Li₅¹⁴⁺ as a centred square: a lower bound from the local energy of a combination of Slater functions

An electron moves around these fixed nuclei, with positions (x, y, z) in bohr:
  1: charge 3 at (0, 0, 0)
  2: charge 3 at (1, 0, 0)
  3: charge 3 at (0, 1, 0)
  4: charge 3 at (−1, 0, 0)
  5: charge 3 at (0, −1, 0)
E is the ground-state energy. In atomic units, without the constant repulsion between the nuclei, H = −∇²/2 + V, where V is the sum over the nuclei of −(charge)/(distance from the nucleus). Write Δ for ∇².
A variational calculation with many Gaussians gives E ≈ −16.66 (computed). The task is to prove a lower bound without a basis set.

Terms that are alike share a coefficient, and are written as sums:
  Σ is over all the nuclei
  Σ_A is over nucleus 1
  Σ_B is over nuclei 2, 3, 4 and 5
  Σ_K is over the pairs (1, 2), (1, 3), (1, 4) and (1, 5), 1.0 apart
  Σ_L is over the pairs (2, 3), (2, 5), (3, 4) and (4, 5), 1.4 apart
  Σ_T is over the triples (1, 2, 3), (1, 2, 5), (1, 3, 4) and (1, 4, 5)
Inside a sum, a, b and d are the electron's distances from the first, second and third nucleus. So |∇a| = 1 and Δa = 2/a, and c = ∇a·∇b is the cosine of the angle between the directions to the two nuclei. Also r² = x² + y² + z².

For a positive function P, which may have cusps but no kink across a surface, the local energy of φ = P is
  W = Hφ/φ = V − ΔP/(2P).
For any state ψ, integration by parts gives ⟨ψ|H − W|ψ⟩ = ∫|∇ψ − ψ∇φ/φ|²/2 ≥ 0, so E ≥ inf W (Barta's inequality). If P is a linear combination of fixed functions, W ≥ a given bound is one linear constraint on the coefficients for each point, so the best bound comes from linear programs, and needs no integrals. Only a few constraints are active. Adding a multiple of f to P changes W at the rate ((V − W)f − Δf/2)/P. The sum of these rates, weighted by the active constraints' Lagrange multipliers, is the rate at which the best bound starts to change, so it gives the coefficient's sign. The exception is an f that outgrows P far away, as a negative coefficient would then make P negative. Limits are for ε → 0⁺. Where W diverges, the constraint is that its leading coefficient is not negative, and the rates are those of that coefficient. The rates use the printed coefficients. Multipliers and optimized values are only computed. The multipliers add up to 1, apart from those where W diverges, and negligible ones are left out. “Proved” means that P > 0 and W ≥ the bound were verified for all configurations by interval arithmetic on boxes, with 1/r as a coordinate far away, and with each pole bounded through its coefficient. Proved bounds are rounded down, and the gaps and their percentages come from the bounds and E as printed.

Far away, W tends to −k²/2 if P falls off as exp(−kr), so the bound can only approach E if k ≤ √(−2E) ≈ 5.77. Start with equal orbitals on all the nuclei, P = Σ(exp(−5.4a)). At a nucleus, W has a pole with coefficient 5.4/P minus the charge. For one nucleus of each kind:
  nucleus 1: P ≈ 1.018, coefficient 2.305
  nucleus 2: P ≈ 1.006, coefficient 2.368
No pole is negative, and E ≥ −23.8 is proved, which leaves a gap of 7.1 to the computed E. W is lowest at (0.42, 0.42, 0), 0.59 from nucleus 1, which is constraint (1).

Each new term comes from a scan of simple ones, with exponents and constants sized from the variational calculation. Every candidate in turn is added, with all the coefficients roughly optimized, and is set aside if that fails or makes them very large. One of the rest is picked by how close its bound comes to the computed E, with a penalty for a long formula. The other candidates shown are sampled afterwards, favouring those that gain, but leaving out any that beat it or nearly tie. Pairs of the candidates shown are tried too, though some may be skipped. A pair is kept only if it looks clearly better than those tried that include the term picked and have no tiny coefficient. The search also tries dropping a term that it added earlier. These tries are reported only when they are adopted.

Round 1. About 70 candidates are tried for a term βf, including these:
  f = Σ_K((a + b) exp(−2.7a − 2.7b)), Δf = Σ_K((2/a − 5.4(a + b)/a + 2/b − 5.4(a + b)/b − 10.8(1 + c) + 14.58(1 + c)(a + b)) exp(−2.7a − 2.7b)). It outgrows P far away, so β ≥ 0.
  f = Σ_K(a² exp(−5.4b)), Δf = Σ_K((6 − 10.8a²/b + 29.16a² − 21.6ac) exp(−5.4b)). It outgrows P far away, so β ≥ 0.
  f = Σ_K((b − a) exp(−5.4b)), Δf = Σ_K((−2/a + 2/b − 10.8(b − a)/b + 10.8(c − 1) + 29.16(b − a)) exp(−5.4b)).
  f = Σ_K((b² − a²) exp(−10b)), Δf = Σ_K((20a²/b − 60b − 100a² + 40ac + 100b²) exp(−10b)).
  f = Σ_T(exp(−1.8a − 1.8b − 1.8d)).
  f = Σ_L(ab exp(−5a − 5b)), Δf = Σ_L((2a/b + 2b/a − 10a(2 + c) − 10b(2 + c) + 2c + 50ab(1 + c)) exp(−5a − 5b)).
With all the coefficients optimized again:
  f | rate at (1) | best β | bound
  Σ_K((a + b) exp(−2.7a − 2.7b)) | 9.3 | 4.1 | −18.0
  Σ_K(a² exp(−5.4b)) | −2.1 | no gain (meaning under about 1% of what is left to gain)
  Σ_K((b − a) exp(−5.4b)) | 3.2 | 0.70 | −21.9
  Σ_K((b² − a²) exp(−10b)) | 0.21 | 0.34 | −23.7
  Σ_T(exp(−1.8a − 1.8b − 1.8d)) | 5.0 | 11 | −19.0
  Σ_L(ab exp(−5a − 5b)) | 0.082 | 62 | −22.5
Keep Σ_K((a + b) exp(−2.7a − 2.7b)), so that P = Σ(exp(−5.4a)) + β Σ_K((a + b) exp(−2.7a − 2.7b)).
With β = 4, E ≥ −17.98 is proved, which leaves a gap of 1.3.
At the optimum, the active constraint is:
  (1) (0, 0.24, 0), 0.24 from nucleus 1: multiplier 1

Round 2. About 70 candidates are tried for a term γf, including these:
  f = Σ_L(ab exp(−2.7a − 2.7b)), Δf = Σ_L((2a/b + 2b/a − 5.4a(2 + c) − 5.4b(2 + c) + 2c + 14.58ab(1 + c)) exp(−2.7a − 2.7b)). It outgrows P far away, so γ ≥ 0.
  f = Σ_K(exp(−4.32a − 1.08b)), Δf = Σ_K((−8.64/a − 2.16/b + 1.1664(17 + 8c)) exp(−4.32a − 1.08b)).
  f = Σ_B(exp(−5.4a)), Δf = Σ_B((29.16 − 10.8/a) exp(−5.4a)).
  f = Σ_L((a − b) exp(−5.4a) + (b − a) exp(−5.4b)), Δf = Σ_L((2/a − 10.8(a − b)/a − 2/b + 10.8(c − 1) + 29.16(a − b)) exp(−5.4a) + (−2/a + 2/b − 10.8(b − a)/b + 10.8(c − 1) + 29.16(b − a)) exp(−5.4b)).
  f = Σ_A(a² exp(−10a)), Δf = Σ_A((6 − 60a + 100a²) exp(−10a)).
  f = Σ_B(a exp(−5.4a)), Δf = Σ_B((2/a − 21.6 + 29.16a) exp(−5.4a)).
With all the coefficients optimized again:
  f | rate at (1) | best γ | bound
  Σ_L(ab exp(−2.7a − 2.7b)) | −0.084 | no gain
  Σ_K(exp(−4.32a − 1.08b)) | 1.2 | 2.9 | −17.41
  Σ_B(exp(−5.4a)) | −0.38 | −0.81 | −17.64
  Σ_L((a − b) exp(−5.4a) + (b − a) exp(−5.4b)) | 0.41 | 0.22 | −17.88
  Σ_A(a² exp(−10a)) | 0.084 | 5.7 | −17.56
  Σ_B(a exp(−5.4a)) | −0.22 | −0.47 | −17.87
Keep Σ_K(exp(−4.32a − 1.08b)), so that P = Σ(exp(−5.4a)) + β Σ_K((a + b) exp(−2.7a − 2.7b)) + γ Σ_K(exp(−4.32a − 1.08b)).
With γ = 3 and β = 15, E ≥ −17.42 is proved, which leaves a gap of 0.76.
At the optimum, the active constraints are:
  (1) (0, 0, 0.3), 0.30 from nucleus 1: multiplier 0.97
  (2) (0.87, 0, 0), 0.13 from nucleus 2: multiplier 0.03

Round 3. So far k = 5.4. Try other values in P = Σ(exp(−ka)) + β Σ_K((a + b) exp(−0.5ka − 0.5kb)) + γ Σ_K(exp(−0.8ka − 0.2kb)), optimizing the coefficients for each:
  k = 4.1: −18.13
  k = 4.6: −17.82
  k = 5: −17.46
  k = 5.4: −17.41
  k = 5.7: −17.60
So k stays at 5.4.

Round 4. About 70 candidates are tried for a term δf, including these:
  f = Σ_K(ab exp(−2.7a − 2.7b)), Δf = Σ_K((2a/b + 2b/a − 5.4a(2 + c) − 5.4b(2 + c) + 2c + 14.58ab(1 + c)) exp(−2.7a − 2.7b)). It outgrows P far away, so δ ≥ 0.
  f = Σ_L((a − b)² exp(−2.7a − 2.7b)), Δf = Σ_L((4(a − b)/a − 5.4(a − b)²/a − 4(a − b)/b − 5.4(a − b)²/b + 4(1 − c) + 14.58(1 + c)(a − b)²) exp(−2.7a − 2.7b)).
  f = exp(−5.4√(0.2 + r²)), Δf = (29.16r²/(0.2 + r²) + 5.4r²/((0.2 + r²)√(0.2 + r²)) − 16.2/√(0.2 + r²)) exp(−5.4√(0.2 + r²)).
  f = Σ_A(exp(−5.4a)), Δf = Σ_A((29.16 − 10.8/a) exp(−5.4a)).
  f = Σ_K(exp(−1.08a − 4.32b)), Δf = Σ_K((−2.16/a − 8.64/b + 1.1664(17 + 8c)) exp(−1.08a − 4.32b)).
With all the coefficients optimized again:
  f | rates at (1), (2) | weighted sum | best δ | bound
  Σ_K(ab exp(−2.7a − 2.7b)) | 0.00089, −0.24 | −0.0063 | no gain
  Σ_L((a − b)² exp(−2.7a − 2.7b)) | −0.0077, 0.44 | 0.0057 | 4.2 | −17.40
  exp(−5.4√(0.2 + r²)) | 0.078, −0.058 | 0.074 | 3.6 | −17.09
  Σ_A(exp(−5.4a)) | −0.038, −0.12 | −0.040 | −2.3 | −17.32
  Σ_K(exp(−1.08a − 4.32b)) | −0.071, 1.7 | −0.018 | no gain
Keep exp(−5.4√(0.2 + r²)), so that P = Σ(exp(−5.4a)) + β Σ_K((a + b) exp(−2.7a − 2.7b)) + γ Σ_K(exp(−4.32a − 1.08b)) + δ exp(−5.4√(0.2 + r²)).
With δ = 3.6, γ = 1.3 and β = 8.9, E ≥ −17.1 is proved, which leaves a gap of 0.44.
At the optimum, the active constraints are:
  (1) (0, 0, 0.54), 0.54 from nucleus 1: multiplier 0.55
  (2) (0.73, 0, 0), 0.27 from nucleus 2: multiplier 0.25
  (3) (0, 0, 0.14), 0.14 from nucleus 1: multiplier 0.2

Round 5. About 70 candidates are tried for a term ηf, including these:
  f = Σ_B(a² exp(−5.4a)), Δf = Σ_B((6 − 32.4a + 29.16a²) exp(−5.4a)). It outgrows P far away, so η ≥ 0.
  f = Σ_K((a − b)² exp(−2.7a − 2.7b)), Δf = Σ_K((4(a − b)/a − 5.4(a − b)²/a − 4(a − b)/b − 5.4(a − b)²/b + 4(1 − c) + 14.58(1 + c)(a − b)²) exp(−2.7a − 2.7b)).
  f = Σ_A(exp(−5.4a)).
  f = z² exp(−5.4√(0.2 + r²))/(0.2 + r²), Δf = (2/(0.2 + r²) − 37.8z²/((0.2 + r²)√(0.2 + r²)) − 14z²/(0.2 + r²)² + 29.16r²z²/(0.2 + r²)² + 27r²z²/((0.2 + r²)²√(0.2 + r²)) + 8r²z²/(0.2 + r²)³) exp(−5.4√(0.2 + r²)).
With all the coefficients optimized again:
  f | rates at (1), (2), (3) | weighted sum | best η | bound
  Σ_B(a² exp(−5.4a)) | −0.020, −0.036, −0.087 | −0.037 | no gain
  Σ_K((a − b)² exp(−2.7a − 2.7b)) | −0.034, −0.036, 0.35 | 0.042 | 4.6 | −17.01
  Σ_A(exp(−5.4a)) | −0.208, −0.198, 1.02 | 0.040 | 0.56 | −17.08
  z² exp(−5.4√(0.2 + r²))/(0.2 + r²) | 0.20, −0.011, −0.0011 | 0.11 | 0.55 | −17.06
Keep Σ_K((a − b)² exp(−2.7a − 2.7b)), so that P = Σ(exp(−5.4a)) + β Σ_K((a + b) exp(−2.7a − 2.7b)) + γ Σ_K(exp(−4.32a − 1.08b)) + δ exp(−5.4√(0.2 + r²)) + η Σ_K((a − b)² exp(−2.7a − 2.7b)).
With η = 5, δ = 5.4, γ = 2.8 and β = 21.4, E ≥ −17.02 is proved, which leaves a gap of 0.36.
At the optimum, the active constraints are:
  (1) (0, 0, 0.5), 0.50 from nucleus 1: multiplier 0.43
  (2) (0.49, 0, 0), 0.49 from nucleus 1: multiplier 0.32
  (3) (0, 0, 0.13), 0.13 from nucleus 1: multiplier 0.16
  (4) (0.81, 0, 0), 0.19 from nucleus 2: multiplier 0.09

Round 6. About 60 candidates are tried for a term ζf, including these:
  f = Σ_L(exp(−5.4b)/(0.5 + a) + exp(−5.4a)/(0.5 + b)), Δf = Σ_L((−10.8/(a(0.5 + b)) + 29.16/(0.5 + b) − 2/(b(0.5 + b)²) + 10.8c/(0.5 + b)² + 2/(0.5 + b)³) exp(−5.4a) + (−10.8/(b(0.5 + a)) + 29.16/(0.5 + a) − 2/(a(0.5 + a)²) + 10.8c/(0.5 + a)² + 2/(0.5 + a)³) exp(−5.4b)).
  f = Σ_K((b² − a²) exp(−10b)).
  f = Σ_K(exp(−2.7a − 2.7b)/(a + b)), Δf = Σ_K((−5.4/(a(a + b)) − 5.4/(b(a + b)) + 14.58(1 + c)/(a + b) − 2/(a(a + b)²) − 2/(b(a + b)²) + 10.8(1 + c)/(a + b)² + 4(1 + c)/(a + b)³) exp(−2.7a − 2.7b)).
  f = Σ_K(exp(−7.5a − 7.5b)), Δf = Σ_K((−15/a − 15/b + 112.5(1 + c)) exp(−7.5a − 7.5b)).
  f = Σ_L(exp(−5.4b)/(1 + a) + exp(−5.4a)/(1 + b)), Δf = Σ_L((−10.8/(a(1 + b)) + 29.16/(1 + b) − 2/(b(1 + b)²) + 10.8c/(1 + b)² + 2/(1 + b)³) exp(−5.4a) + (−10.8/(b(1 + a)) + 29.16/(1 + a) − 2/(a(1 + a)²) + 10.8c/(1 + a)² + 2/(1 + a)³) exp(−5.4b)).
  f = Σ_K(exp(−2.7a − 5.4b)), Δf = Σ_K((−5.4/a − 10.8/b + 7.29(5 + 4c)) exp(−2.7a − 5.4b)).
  f = Σ_A(a² exp(−5.4a)), Δf = Σ_A((6 − 32.4a + 29.16a²) exp(−5.4a)). It outgrows P far away, so ζ ≥ 0.
With all the coefficients optimized again:
  f | rates at (1), (2), (3), (4) | weighted sum | best ζ | bound
  Σ_L(exp(−5.4b)/(0.5 + a) + exp(−5.4a)/(0.5 + b)) | −0.048, −0.13, −0.074, 1.1 | 0.025 | no gain
  Σ_K((b² − a²) exp(−10b)) | −0.00052, 0.035, −0.00077, 1.4 | 0.14 | 0.052 | −17.00
  Σ_K(exp(−2.7a − 2.7b)/(a + b)) | −0.084, 0.19, −0.044, 0.39 | 0.053 | 0.38 | −17.00
  Σ_K(exp(−7.5a − 7.5b)) | −0.00052, 0.0043, −0.0015, 0.0089 | 0.0017 | 130 | −16.95
  Σ_L(exp(−5.4b)/(1 + a) + exp(−5.4a)/(1 + b)) | −0.036, −0.11, −0.056, 0.83 | 0.015 | no gain
  Σ_K(exp(−2.7a − 5.4b)) | −0.014, 0.043, −0.017, 0.31 | 0.033 | 1.2 | −16.99
  Σ_A(a² exp(−5.4a)) | 0.042, 0.018, −0.086, −0.027 | 0.0076 | no gain
Keep Σ_K(exp(−7.5a − 7.5b)), so that P = Σ(exp(−5.4a)) + β Σ_K((a + b) exp(−2.7a − 2.7b)) + γ Σ_K(exp(−4.32a − 1.08b)) + δ exp(−5.4√(0.2 + r²)) + η Σ_K((a − b)² exp(−2.7a − 2.7b)) + ζ Σ_K(exp(−7.5a − 7.5b)).
With ζ = 130, η = 13, δ = 12, γ = 3.1 and β = 30.6, E ≥ −16.96 is proved, which leaves a gap of 0.30.
At the optimum, the active constraints are:
  (1) (0, 0, 0.57), 0.57 from nucleus 1: multiplier 0.57
  (2) (0.16, 0.47, 0), 0.50 from nucleus 1: multiplier 0.26
  (3) (0, 0, 0.12), 0.12 from nucleus 1: multiplier 0.16
  (4) (1.11, 0, 0), 0.11 from nucleus 2: multiplier 0.01

Round 7. About 60 candidates are tried for a term κf, including these:
  f = Σ_A(a³ exp(−5.4a)), Δf = Σ_A((12a − 43.2a² + 29.16a³) exp(−5.4a)). It outgrows P far away, so κ ≥ 0.
  f = Σ_B(a exp(−10a)), Δf = Σ_B((2/a − 40 + 100a) exp(−10a)).
  f = Σ_B(a exp(−15a)), Δf = Σ_B((2/a − 60 + 225a) exp(−15a)).
  f = exp(−10√(0.5 + r²)), Δf = (100r²/(0.5 + r²) + 10r²/((0.5 + r²)√(0.5 + r²)) − 30/√(0.5 + r²)) exp(−10√(0.5 + r²)).
  f = Σ_K(exp(−5.4a − 2.7b)), Δf = Σ_K((−10.8/a − 5.4/b + 7.29(5 + 4c)) exp(−5.4a − 2.7b)).
With all the coefficients optimized again:
  f | rates at (1), (2), (3), (4) | weighted sum | best κ | bound
  Σ_A(a³ exp(−5.4a)) | 0.019, 0.0045, −0.019, −0.024 | 0.0087 | 8.7 | −16.880
  Σ_B(a exp(−10a)) | −0.00053, −0.0094, −0.00069, 0.42 | 0.0013 | no gain
  Σ_B(a exp(−15a)) | −0.0000045, −0.0019, −0.0000091, 0.47 | 0.0042 | no gain
  exp(−10√(0.5 + r²)) | −0.00017, −0.00012, −0.000039, −0.000033 | −0.00013 | −850 | −16.850
  Σ_K(exp(−5.4a − 2.7b)) | −0.037, −0.00026, 0.085, −0.017 | −0.0077 | −11 | −16.875
Keep exp(−10√(0.5 + r²)), so that P = Σ(exp(−5.4a)) + β Σ_K((a + b) exp(−2.7a − 2.7b)) + γ Σ_K(exp(−4.32a − 1.08b)) + δ exp(−5.4√(0.2 + r²)) + η Σ_K((a − b)² exp(−2.7a − 2.7b)) + ζ Σ_K(exp(−7.5a − 7.5b)) + κ exp(−10√(0.5 + r²)).
With κ = −800, ζ = 90, η = 6.7, δ = 22, γ = 4.1 and β = 23.2, E ≥ −16.855 is proved, which leaves a gap of 0.20.

In all, P = Σ(exp(−5.4a)) + 23.2 Σ_K((a + b) exp(−2.7a − 2.7b)) + 4.1 Σ_K(exp(−4.32a − 1.08b)) + 22 exp(−5.4√(0.2 + r²)) + 6.7 Σ_K((a − b)² exp(−2.7a − 2.7b)) + 90 Σ_K(exp(−7.5a − 7.5b)) − 800 exp(−10√(0.5 + r²))
gives E ≥ −16.855. The gap is 1.2% of the binding energy, −E.